The spin population of Al in triplet AlC⁺ from energy bounds alone

AlC⁺ has a bond of 1.97 Å, with z pointing from Al to C. Ĥ is the Coulomb Hamiltonian of 6 electrons (12 more are frozen) in 8 orbitals: 5σ² 6σ² 2π² of Hartree–Fock (ROHF) in cc-pVTZ, and the 4 virtual combinations closest to the STO-3G space. Its rounded integrals define a finite-basis problem, not the continuum one. Energies are in mEh, with totals counted from E(ROHF) = −279.337 Eh. The spin-averaged Fock levels are 5σ −1013 (82% on C), 6σ −619 (75% on Al), 2π −388 (94% on C), 7σ −200 (59% on C), 3π 7 (94% on Al) and 8σ 276 (65% on Al). Percentages are uncertified weights of orbitals on atoms and, below, of vectors in excitations i → a of the ROHF determinant (only the largest are listed).

ψ is the lowest of 384 ³A₂ states (in C₂v), and A is the spin population of Al, n↑ − n↓ on that atom for the largest S_z. Operators are projected on these states. Atomic orbitals are the valence STO-3G functions, projected on the active orbitals and Löwdin-orthogonalized. Enclose ⟨A⟩ in ψ from the concavity of the lowest energy of Ĥ + λA, using a sharp floor under the second level and these trial states, found anew at each λ in fixed orbitals: configuration interaction truncated by excitation rank. Bounds are rounded outwards. Widths are taken from the printed bounds; other table entries, intermediate steps and diagnostics use unrounded values.

As exceptions, the worked example's bounds on ⟨A⟩, its δ, each λ* and ratios quoted in the text come from the printed numbers. The Ritz bound U is rounded up, and Temple's L down.

The ROHF value is 0.119. A's spectrum lies between A₋ = −2 and A₊ = 4. With ψ as a trial state, the lowest ³A₂ level of Ĥ + λ(A − 0.12) obeys E₀(λ) ≤ E₀(0) + λ(⟨A⟩ − 0.12). So ⟨A⟩ is enclosed by a Ritz bound U ≥ E₀(0) and Temple's L = E − σ²/(β − E) ≤ E₀(±λ), where E and σ are a trial state's mean energy and spread. β is the second level (at λ = 0, 82% 6σ → 7σ) rounded down, and is proved by an untimed Cholesky factorization after lifting the lowest state. λ is in mEh.

CISDT (227 functions) has U = −73.9. At λ = 100, L = −96.81 − 41.941²/(81 + 96.81) ≈ −106.8, so ⟨A⟩ ≥ 0.12 + (−106.8 + 73.9)/100 ≈ −0.21. At λ = −50, L = −73.73 − 46.906²/(20 + 73.73) ≈ −97.3, so ⟨A⟩ ≤ 0.12 + (−73.9 + 97.3)/50 ≈ 0.59.
λ | E | σ | β | L | ⟨A⟩
−200 | −204.6 | 68.9 | −178 | −383.0 | ≤ 1.67
−100 | −90.4 | 52.9 | −38 | −143.9 | ≤ 0.82
−50 | −73.7 | 46.9 | 20 | −97.3 | ≤ 0.59
−20 | −72.5 | 44.8 | 52 | −88.7 | ≤ 0.86
−10 | −73.1 | 44.2 | 58 | −88.0 | ≤ 1.53
0 | −73.9 | 43.8 | 64 | −87.9 | –
20 | −76.6 | 43.1 | 73 | −89.1 | ≥ −0.64
50 | −82.6 | 42.4 | 81 | −93.6 | ≥ −0.28
100 | −96.8 | 41.9 | 81 | −106.8 | ≥ −0.21
200 | −138.1 | 43.5 | 59 | −147.8 | ≥ −0.25
500 | −335.2 | 67.6 | −32 | −350.3 | ≥ −0.44

Summed over excited states, the uncertified curvature −E₀″(0) is χ = 2×0.364²/139 (82% 6σ → 7σ) + 2×0.193²/211 (49% 6σ → 7σ) + 2×0.260²/310 (28% 6σ² → 7σ²) + 2×0.155²/430 (28% 5σ → 7σ) + … ≈ 0.00327. If the uncertainty δ = U − L(0) = 14.0 and χ stayed constant, ±λ would give a width of 2δ/λ + χλ, which is least, 0.61, at λ* = √(28.0/0.00327) ≈ 93. Of the actual 0.80, rounding aside, about 67% comes from the errors of L, 29% from curvature and the rest from the error of U. Upper bounds E cannot replace L: doing so at λ = ±1 would claim [0.0145, 0.0177], and miss the true 0.0189.

For each trial space, trying round λ in a range set by λ*, the excitation gap and A's spread, and with the width in units of 0.100, the distance from ROHF's 0.119 to the uncertified true 0.019:
trial | dimension | ms each | δ | λ* | best λ tried | lower | upper | width
ROHF | 1 | <0.1 | 810 | 700 | 200, −20 | A₋ | A₊ | 60
CIS | 15 | 0.1 | 710 | 660 | 500, −20 | −2 | A₊ | 60
CISD | 85 | 0.2 | 33 | 140 | 200, −50 | −0.5 | 1.2 | 17
CISDT | 227 | 1 | 14 | 93 | 100, −50 | −0.21 | 0.59 | 8.0
CISDTQ | 349 | 5 | 0.13 | 8.9 | ±10 | −0.010 | 0.050 | 0.60
CISDTQ5 | 383 | 4 | 0.0080 | 2.2 | ±2 | 0.011 | 0.027 | 0.16

From CISDT to CISDTQ5, δ shrinks 1800-fold and the width 50-fold. The ROHF value, 0.1193, is first excluded by CISDTQ, and CISDTQ5 proves that correlation in this space lowers ⟨A⟩ by 0.092 to 0.109. ⟨A⟩ is positive, as CISDTQ5 is the first to prove. Of the uncertified shift, −0.100, changes of spin occupation (chiefly 5σ +0.015, 6σ −0.003, 2π −0.067, 7σ +0.034 and 3π +0.023) supply 0.031. The other −0.131 is off-diagonal, A_pq times the spin density matrix, with its largest terms from 6σ–7σ (2×0.325×(−0.217) ≈ −0.14) and 2π–3π (4×0.237×0.0463 ≈ 0.044).

Varying Al–C, with new orbitals but λ kept near its best value above, CISDTQ5 gives:
Al–C | ROHF value | β − U | δ | λ | lower | upper
1.70 Å | 0.22 | 121 | 0.019 | ±2 | 0.032 | 0.062
1.97 Å | 0.12 | 139 | 0.0080 | ±2 | 0.011 | 0.027
2.30 Å | 0.05 | 175 | 0.0012 | ±1 | 0.0075 | 0.0114
2.70 Å | 0.02 | 227 | 0.00010 | ±1 | 0.00413 | 0.00462
3.20 Å | 0.004 | 258 | 4.9×10⁻⁶ | ±1 | 0.001103 | 0.001162